Heat-bath dynamics of an Ising chain with second-neighbour coupling

Each site of an infinite chain has a spin + or −. A configuration's weight has a factor 3/2 for each pair of equal neighbours and 2 for each equal pair at distance 2. At rate 1 each site is redrawn given all the others. Bound the generator's gap Δ in equilibrium.

All bounds are rounded outwards (lower ones down, upper ones up). The percentage width comes from the printed bounds, as does the percentage after “at least”, which is rounded down.

Minus the generator is H = Σhᵢ, with projectors hᵢ = 1 − (conditional average over site i). In each context, with a dot for that site, the odds of +:− are
9:1 in ++·++
9:4 in ++·+− −+·++
4:1 in ++·−+ +−·++
1:1 in ++·−− +−·+− −+·−+ −−·++
16:9 in +−·−+
4:9 in +−·−− −−·−+
9:16 in −+·+−
1:4 in −+·−− −−·+−
1:9 in −−·−−

Path coupling gives Δ ≥ κ if a one-site difference between two copies always heals faster, by κ, than it spreads. It spreads to a neighbour at the difference of that neighbour's two flip rates. The worst contexts, one for each net rate:
context | healing rate | spreading rates at offsets −2,−1,1,2 | net
+−−−·−−−+ | 1 | 108/325, 1/10, 1/10, 108/325 | 44/325
++−−·++−+ | 1 | 3/10, 4/25, 4/25, 3/10 | 2/25
++++·−+−+ | 1 | 27/130, 5/26, 5/26, 108/325 | 49/650
+++−·−+++ | 1 | 3/10, 5/26, 5/26, 3/10 | 1/65
+−+−·+++− | 1 | 108/325, 5/26, 5/26, 108/325 | −16/325
So it fails.

H² is H plus anticommutators, and only nearby ones can be negative. They obey {hᵢ,hⱼ} ≥ −c(hᵢ + hⱼ), with c the largest canonical correlation below 1 between the two sites, given the rest. The leading cases at each distance, one for each nonzero value:
context | joint weights | c²
++··++ | [[36,4], [4,1]] | 20²/(40·5·40·5) = 1/100
++··+− | [[9,4], [1,1]] | 5²/(13·2·10·5) = 1/52
++··−+ | [[36,9], [16,9]] | 180²/(45·25·52·18) = 2/65
++··−− | [[9,9], [4,9]] | 45²/(18·13·13·18) = 25/676
+−··+− | [[36,64], [9,36]] | 720²/(100·45·45·100) = 16/625
++·+·++ | [[81,9], [9,4]] | 243²/(90·13·90·13) = 729/16900
++·+·+− | [[81,36], [9,16]] | 972²/(117·25·90·52) = 1458/21125
++·+·−+ | [[36,9], [4,4]] | 108²/(45·8·40·13) = 81/1300
++·−·++ | [[4,1], [1,1]] | 3²/(5·2·5·2) = 9/100
++·−·−+ | [[16,9], [4,9]] | 108²/(25·13·20·18) = 162/1625
+−·−·−+ | [[64,36], [36,81]] | 3888²/(100·117·100·117) = 11664/105625
So c ≤ 5/26 and 108/325 at distances 1 and 2: H² ≥ (1 − 2Σc)H has coefficient −0.0492 and fails.

The transfer matrix on ++, +−, −+, −− is [[6,2,0,0], [0,0,4,3], [3,4,0,0], [0,0,2,6]]/2. From (2x² − 2x − 9)(2x² − 10x + 9) = 0 its top eigenvalue is (5 + √7)/2, with left vector (1, 0.5486, 0.5486, 1) and right (1, 0.8229, 0.8229, 1). Unrounded, these give P(+++) = 0.27034, P(++−) = 0.07415, P(+−+) = 0.08136, P(+−−) = 0.07415, P(−++) = 0.07415, P(−+−) = 0.08136, P(−−+) = 0.07415, P(−−−) = 0.27034.

Upper bounds. A test function Σₓe^(ikx)uₓ gives Δ ≤ f/S, its Dirichlet form over its variance, per site. Below, [w] is 1 where the string w occurs and 0 elsewhere. For u = spin at k = 0, f sums probability × rate × |change|² over one direction of each move that contributes: ++(−→+)++ 0.0185 × 9/10 × 4; ++(−→+)+− 0.0203 × 9/13 × 4; ++(−→+)−+ 0.00761 × 4/5 × 4; ++(−→+)−− 0.0277 × 1/2 × 4; −+(−→+)++ 0.0203 × 9/13 × 4; −+(−→+)+− 0.0223 × 9/25 × 4; −+(−→+)−+ 0.00835 × 1/2 × 4; −+(−→+)−− 0.0304 × 1/5 × 4; +−(−→+)++ 0.00761 × 4/5 × 4; +−(−→+)+− 0.00835 × 1/2 × 4; +−(−→+)−+ 0.0125 × 16/25 × 4; +−(−→+)−− 0.0457 × 4/13 × 4; −−(−→+)++ 0.0277 × 1/2 × 4; −−(−→+)+− 0.0304 × 1/5 × 4; −−(−→+)−+ 0.0457 × 4/13 × 4; −−(−→+)−− 0.166 × 1/10 × 4. S is the Fourier sum of the covariances at all distances, and both come from unrounded values. The best few distinct bounds from each length of string, with k the best multiple of π/2 or π/3 for each u:
u | mean | covariance at distance 0, 1, … | k | S | f | Δ ≤
spin | 0 | 1.00, 0.378, 0.407 | 0 | 4.19 | 0.664 | 0.159
[++] | 0.344 | 0.226, 0.152, 0.0935 | 0 | 1.15 | 0.272 | 0.237
[+−] | 0.156 | 0.131, −0.0242, 0.0184 | π | 0.2416 | 0.2264 | 0.938
[+++] | 0.270 | 0.197, 0.139, 0.0934 | 0 | 1.043 | 0.3102 | 0.298
[+−+] | 0.0814 | 0.0747, −0.00662, 0.0156 | π | 0.1320 | 0.1335 | 1.02
[++++] | 0.212 | 0.167, 0.121, 0.0856, 0.0575 | 0 | 0.931 | 0.343 | 0.369
Optimizing u on 3, 4, 5, 7, 9 sites (4, 8, 16, 64, 256 parameters, 0.8 s) gives Δ ≤ 0.1584, 0.1582, 0.1578, 0.1577, 0.1576 at k = 0.

Lower bounds. Let εₘ be the least nonzero level of m consecutive terms with the worst fixed boundary. Terms more than 2 apart commute, so their products are ≥ 0, and ‖h‖ ≤ 1. Squaring the block and adding its translates, as Knabe did, then gives Δ ≥ (mεₘ − 2²)/(m − 2), which no length below makes positive. A semidefinite program also finds a γ for which H² − γH splits into positive m-term pieces and positive distant products, so Δ ≥ γ.
m | largest matrix | εₘ ≥ | that boundary | unknowns in the program | γ | seconds
3 | 8 | 0.5367 | +−…+− | 96 | 0.108 | 0.1
4 | 16 | 0.4454 | +−…+− | 448 | 0.135 | 0.2
5 | 32 | 0.3607 | +−…+− | 1920 | 0.144 | 3
6 | 64 | 0.3170 | +−…+− | 7936 | 0.1521 | 88
7 | 128 | 0.2827 | +−…+− | – | not run | 0.09
8 | 256 | 0.2601 | +−…+− | – | not run | 0.5

So 0.1521 ≤ Δ ≤ 0.1576, a width of 3.5% of the upper bound. The level ε₈ exceeds Δ by at least 65%.